Diamagnetism and the Landau bound combined

(a) A particle in the plane has H = Π² + V, where Π = p − A and ħ = 2m = 1. The field curl A is B = 8r² − 3, and V = r²/2. Enclose its lowest energy E₀ over all angular momenta.
(b) As in (a), with V = r².

Bounds are rounded outwards (lower ones down, upper ones up). Gaps and percentages come from the rounded numbers as printed.

(a) As [Π₁, Π₂] = iB, Π² − B is a square. By the diamagnetic inequality also Π² ≥ div W − W² for any radial field W, with div W = W′ + W/r. Mixing them in shares θ and 1 − θ gives H ≥ U = V + θB + (1 − θ)(div W − W²).

θ = 1 has U = 17r²/2 − 3, and so E₀ ≥ −3.

θ = 0 with W = 2r/3 has
  U = r²/2 + (4/3 − 4r²/9) = r²/18 + 4/3
  U − 4/3 = r²/18 ≥ 0
so E₀ ≥ 4/3 > 1.33.

θ = 1/4 with W = 9r/5 has
  U = r²/2 + (1/4)(8r² − 3) + (3/4)(18/5 − 81r²/25) = 7r²/100 + 39/20
  U − 39/20 = 7r²/100 ≥ 0
so E₀ ≥ 39/20 = 1.95.

Upper bound. Take A azimuthal, of size 2r³ − 3r/2. Radial states see the potential 4r⁶ − 6r⁴ + 11r²/4. Take ψ = (1 + 4r²/3)φ with φ = e^(−5r²/3), so that ψ′/φ = −40r³/9 − 2r/3. Averaging over the normalized φ², ⟨rⁿ⁺²⟩/⟨rⁿ⟩ = 3(n + 2)/20, so ⟨r²⟩ = 3/10, ⟨r⁴⟩ = 9/50, ⟨r⁶⟩ = 81/500 and ⟨r¹⁰⟩ = 729/2500. Then
  norm = ⟨16r⁴/9 + 8r²/3 + 1⟩ = 8/25 + 4/5 + 1 = 53/25
  kinetic = ⟨1600r⁶/81 + 160r⁴/27 + 4r²/9⟩ = 16/5 + 16/15 + 2/15 = 22/5
  potential = ⟨64r¹⁰/9 − 64r⁶/9 + 4r⁴/3 + 11r²/4⟩ = 1296/625 − 144/125 + 6/25 + 33/40 = 9933/5000
and E₀ ≤ (22/5 + 9933/5000)/(53/25) = 31933/10600 < 3.02.

So 1.95 ≤ E₀ ≤ 3.02, a gap of 40% of ⟨Π²⟩ (2.67). Numerically (uncertified) E₀ ≈ 2.924. On the same scale the lower bounds −3.00, 1.33 and 1.95 miss it by 222%, 60% and 36%, and the upper by 3.6%.

(b) θ = 1 has U = 9r² − 3, and so E₀ ≥ −3.

θ = 0 with W = r has
  U = r² + (2 − r²) = 2
so E₀ ≥ 2.

θ = 1/4 with W = 2r has
  U = r² + (1/4)(8r² − 3) + (3/4)(4 − 4r²) = 9/4
so E₀ ≥ 9/4 = 2.25.

Upper bound. Take A azimuthal, of size 2r³ − 3r/2. Radial states see the potential 4r⁶ − 6r⁴ + 13r²/4. Take ψ = (1 + 2r²)φ with φ = e^(−2r²), so that ψ′/φ = −8r³. Averaging over the normalized φ², ⟨rⁿ⁺²⟩/⟨rⁿ⟩ = (n + 2)/8, so ⟨r²⟩ = 1/4, ⟨r⁴⟩ = 1/8, ⟨r⁶⟩ = 3/32, ⟨r⁸⟩ = 3/32 and ⟨r¹⁰⟩ = 15/128. Then
  norm = ⟨4r⁴ + 4r² + 1⟩ = 1/2 + 1 + 1 = 5/2
  kinetic = ⟨64r⁶⟩ = 6
  potential = ⟨16r¹⁰ − 8r⁸ − 7r⁶ + 7r⁴ + 13r²/4⟩ = 15/8 − 3/4 − 21/32 + 7/8 + 13/16 = 69/32
and E₀ ≤ (6 + 69/32)/(5/2) = 261/80 < 3.27.

So 2.25 ≤ E₀ ≤ 3.27, a gap of 38% of ⟨Π²⟩ (2.69). Numerically (uncertified) E₀ ≈ 3.170. On the same scale the lower bounds −3.00, 2.00 and 2.25 miss it by 229%, 43% and 34%, and the upper by 3.7%.